Anharmonic zero-point energy of FNBr

In dimensionless normal coordinates q ∈ ℝ³, without rotational and Coriolis terms, model FNBr by H = Σωᵢ(pᵢ² + qᵢ²)/2 + V₃ + V₄ + 0.03Σqᵢ⁶, with pᵢ = −i∂ᵢ. In cm⁻¹, ω₁ = 961 (N–F stretch), ω₂ = 636 (N–Br stretch) and ω₃ = 330 (bend), and

V₃ = −69q₁³ + 38q₁²q₂ − 13q₁q₂q₃ − 25q₂³ − 31q₂²q₃ − 11q₂q₃² − 8.6q₃³,
V₄ = 7.2q₁⁴ − 5.8q₁³q₂ − 5.2q₁²q₂² + 7.3q₁²q₂q₃ − 2.4q₁²q₃² + 1.5q₂⁴ + 3.8q₂³q₃ + 2.6q₂²q₃² + 0.27q₃⁴.

These are the leading terms, rounded, of a fit to B3LYP/def2-TZVPP gradients, and the sextic wall is added by hand. Bound the lowest eigenvalue E. All claims are about this model, not about experiment.

Bounds, including any figure marked "at least", are rounded outwards (lower ones down, upper ones up), and the threshold for t is rounded up. Widths and percentages come from the printed numbers.

The wall is needed. Without it, the potential along q = t(1, 1, 0) is 798.5t² − 56t³ − 2.3t⁴, negative beyond t = 10.1, so a wave packet moved out there has arbitrarily low energy.

The harmonic ground state has energy 963.5, plus ¾(7.2 + 1.5 + 0.27) + ¼(−5.2 − 2.4 + 2.6) = 5.4775 from V₄ and 0.16875 from the wall. So E ≤ 969.14625. At second order, V₃'s mean slopes lower this by 103.5²/1922 + 24²/1272 + 28.4²/660 = 7.248, and its three-quantum states by 1.866 (1.239 from q₁³). The result, 960.032, is no bound.

For polynomials Wᵢ(q), ‖(∂ᵢ + Wᵢ)ψ‖² ≥ 0 says that pᵢ² ≥ ∂ᵢWᵢ − Wᵢ². So E ≥ L if the potential plus Σωᵢ(∂ᵢWᵢ − Wᵢ²)/2 − L is a sum of squares. A semidefinite program finds W and a Gram matrix of size 20, which are then made exact and checked. The slack is the distance from L to the best upper bound, 960.294, relative to the 8.85 by which the harmonic state lies above that.

terms in Wᵢ | coefficients | L | slack | time
linear | 12 | 634.0 | 3690% | 100 ms
linear, and qᵢ², qᵢ³ | 18 | 917.5 | 484% | 100 ms
any quadratic (without qᵢ³) | 30 | 848.6 | 1260% | 200 ms
cubic in qᵢ and one other mode | 48 | 956.1 | 47% | 200 ms
any cubic | 60 | 959.42 | 9.9% | 200 ms

Ritz's method gives E ≤ 962.02 with up to 2 quanta (10 states), 960.301 with up to 4 quanta (35 states), 960.295 with up to 6 quanta (84 states) and 960.294 with up to 14 quanta (680 states).

The last certificate's largest terms are

W₁ ≈ q₁ − 0.071q₁² − 0.07 + 0.03q₁q₂ − 0.006q₂q₃
W₂ ≈ q₂ − 0.04q₂q₃ − 0.039q₂² − 0.019 + 0.013q₁²
W₃ ≈ 0.996q₃ − 0.06 − 0.026q₃² − 0.015q₂² − 0.012q₁²

To first order, −69q₁³ calls for 3·(−69)/2883 = −0.072 as the coefficient of q₁² in W₁; the optimum has −0.071. The dual program is a relaxation: it minimizes the energy over moments of q that obey just these inequalities. The next table gives the fall in L when one Wᵢ alone is kept linear, and uncertified moments for linear W / cubic W / the best Ritz state.

mode | loss | ⟨q⟩ | ⟨q²⟩ | ⟨q⁴⟩
1 (961) | 100 | 0.053 / 0.107 / 0.106 | 0.745 / 0.520 / 0.517 | 55.29 / 0.60 / 0.82
2 (636) | 38 | 0.038 / 0.038 / 0.038 | 0.879 / 0.506 / 0.505 | 45.80 / 0.71 / 0.77
3 (330) | 11 | 0.031 / 0.086 / 0.086 | 0.871 / 0.512 / 0.511 | 29.06 / 0.77 / 0.79

Of the first row's slack, the second row (one-mode terms) removes 87%, and the fourth (those and pairs of modes) 98.7%. For this model of FNBr, 959.42 ≤ E ≤ 960.294, a width of 0.091% of E. The harmonic value 963.5 is too high by at least 3.2, and the second-order one is not excluded. With the wall raised from 0.03, the same methods give [960.04, 960.67] (width 0.63) at 0.09 and [960.97, 961.95] (width 0.98) at 0.3.

Gaps and ratios use the printed bounds unless stated. Intermediate decimals and uncertified values are each rounded from full precision. The final lower bound is the row 'any cubic', and needs its whole certificate, not just the terms printed.